Weighted clusters for the spin-1/2 XY model on the rhombus-decorated Union Jack lattice, J = (1, 1, 1), Δ = 0

Spins 1/2 sit on the infinite Union Jack lattice with every bond replaced by two paths of two bonds. Its 2D cell has 14 sites (A, B, C1 to C4, D1 to D8), and C1(−1,0) is C1 shifted by (−1,0) cells. Each cell's 24 bonds form three symmetry classes:
class 1, J₁ = 1: A–C1, A–C1(−1,0), A–C2, A–C2(0,1), A–C3, A–C3(0,−1), A–C4, A–C4(1,0) (making a connected net)
class 2, J₂ = 1: A–D1, A–D2(−1,0), A–D3(−1,0), A–D4(−1,−1), A–D5(0,−1), A–D6(0,−1), A–D7, A–D8 (making eight-arm stars)
class 3, J₃ = 1: B–D1, B–D2, B–D3, B–D4, B–D5, B–D6, B–D7, B–D8(1,1) (making eight-arm stars)
H = Σ J (SˣᵢSˣⱼ + SʸᵢSʸⱼ + Δ SᶻᵢSᶻⱼ) counts each bond once, with Δ = 0 and ħ = 1. Bound the ground-state energy per site, e.

Bounds are rounded outwards (lower ones down, upper ones up). Gaps and percentages come from the printed numbers.

Let t₁, t₂, t₃ be the means of ⟨SˣSˣ + SʸSʸ⟩ over each class and z₁, z₂, z₃ those of ⟨SᶻSᶻ⟩ over each class. Then e = (4/7)t₁ + (4/7)t₂ + (4/7)t₃. One bond splits by its total Sᶻ, with levels −0.5, 0.5, 0. Term by term, e ≥ −(12/7) × 0.5 > −0.8572.

Any state bounds e from above. These repeat a unit along the given cell vectors, perhaps with commuting or disjoint gates on top, so that interval arithmetic can evaluate them on the infinite lattice.
optimized unit | repeated by | e ≤
14 unentangled spins | (1,0) (0,1) | −0.4285
14 spins with 24 commuting gates exp(−iθSᶻSᶻ), one a bond, in local axes | (1,0) (0,1) | −0.4466
two 14-site clusters | (1,0) (0,2) | −0.4408
one 14-site cluster joined by two 4-site gates | (1,0) (0,1) | −0.4448

For Anderson's cluster bound, spread one cell's total couplings, 8 for t₁, 8 for t₂, 8 for t₃, 0 for z₁, 0 for z₂ and 0 for z₃, over the matching terms in a cluster, to make an operator W. Averaged over its symmetry copies, ⟨W⟩ = 14e in the ground state, so e ≥ λ/14 for its lowest eigenvalue λ. The weights can be tuned, and other terms added with weights that cancel over equivalent places, since neither changes that average. These are five of 38 clusters tried with tuned weights, each the best trade-off of bound and simplicity in its size range, except IV, picked as a weaker contrast:
I, D1 with its two neighbours and four further sites: D1, A, B, D7, D4, C2(0,1), C4(1,0)
II, a hexagon with three of its 31 neighbours: A, C1, A(1,0), D2, B, D1, C4(1,0), D3, D7
III, a square with seven of its 20 neighbours and one further site: A, D1, B, D7, C1, C2(0,1), C3, C4(1,0), D2(−1,0), D2, D3, A(1,0)
IV, C1 with its two neighbours and nine further sites: C1, A, A(1,0), C4(1,0), C1(1,0), C1(−1,0), D3, D7, D5(0,−1), D8(1,0), B, B(0,−1)
V, a square with nine of its 20 neighbours and one further site: A, D1, B, D7, C1, C2(0,1), C3, C4(1,0), D2(−1,0), D2, D3, A(1,0), D3(−1,0), D5

The table has certified lower bounds on e, with the number of free weights in brackets. The gap is from a row's best bound to the best trial state's energy, relative to that energy's magnitude, 0.4466.
cluster | sites | bonds by class | equal weights | tuned weights | added pair terms | added four-site terms | gap | seconds
I | 7 | 2+2+3 | −0.5194 | −0.5184 (6) | none free | −0.5184 (9) | 16% | 0.2
II | 9 | 4+4+4 | −0.5037 | none free | none free | none free | 13% | 0.2
III | 12 | 6+5+4 | −0.4926 | −0.4868 (24) | −0.4858 (80) | not run | 8.8% | 10
IV | 12 | 6+4+4 | −0.5105 | −0.5100 (4) | −0.5100 (6) | not run | 14% | 0.8
V | 14 | 6+6+5 | −0.4844 | −0.4779 (28) | not run | not run | 7.0% | 17
On V, tuned weights close 17% of the gap from −0.4844. The 9 sites of II beat the 12 of IV by 0.0063.

Number the sites of II from 1 to 9. Equal weights put 2 for t₁ on 1–2, 1–7, 2–3, 3–7; 2 for t₂ on 1–6, 1–9, 3–4, 3–8; 2 for t₃ on 4–5, 5–6, 5–8, 5–9; 0 for z₁ on 1–2, 1–7, 2–3, 3–7; 0 for z₂ on 1–6, 1–9, 3–4, 3–8; 0 for z₃ on 4–5, 5–6, 5–8, 5–9. For total Sᶻ = 1/2, 3/2, 5/2, 7/2, 9/2, W's lowest levels are −7.0507, −6.4587, −5.0487, −2.8284, 0.0000. Interval Cholesky factorization proves W ≥ −7.0508, so e ≥ −0.5037.

The best lower bound is the table's entry for V with tuned weights, whose certificate isn't printed. So −0.4779 ≤ e ≤ −0.4466, which is 0.0181 to 0.0494 below the unentangled state's −0.4285. Quantum Monte Carlo on 896 sites at temperature 1/40 gives an uncertified −0.4497 ± 0.0001, 90% of the way from the lower bound to the upper.
uncertified mean | optimum of cluster V | best trial state | difference × coefficient in e
t₁ | −0.2769 | −0.2580 | 0.0108
t₂ | −0.2728 | −0.2562 | 0.0095
t₃ | −0.2865 | −0.2675 | 0.0109
z₁ | −0.0313 | −0.0155 | 0.0000
z₂ | −0.0311 | −0.0154 | 0.0000
z₃ | −0.0474 | −0.0304 | 0.0000
The last column adds up to 0.0312, which differs from cluster V's gap of 0.0313 owing to rounding.

Retuning cluster III, without added terms, at other values of Δ gives these bounds, beside some of its uncertified means:
Δ | e ≥ | z₁ | z₂ | z₃
−0.6 | −0.4477 | −0.03 | −0.03 | −0.04
−0.4 | −0.4595 | −0.03 | −0.03 | −0.05
−0.2 | −0.4726 | −0.03 | −0.04 | −0.05
0.2 | −0.5022 | −0.03 | −0.04 | −0.06
0.4 | −0.5186 | −0.03 | −0.05 | −0.07
0.8 | −0.5546 | −0.04 | −0.05 | −0.08
Used as a trial state at another Δ, the original ground state has energy e + ((4/7)z₁ + (4/7)z₂ + (4/7)z₃)(Δ), which can't be below that row's bound. Since e ≤ −0.4466, Δ = 0.8 gives (4/7)z₁ + (4/7)z₂ + (4/7)z₃ ≥ (−0.5546 + 0.4466)/0.8 ≥ −0.135 and Δ = −0.6 gives (4/7)z₁ + (4/7)z₂ + (4/7)z₃ ≤ (−0.4477 + 0.4466)/(−0.6) ≤ 0.002.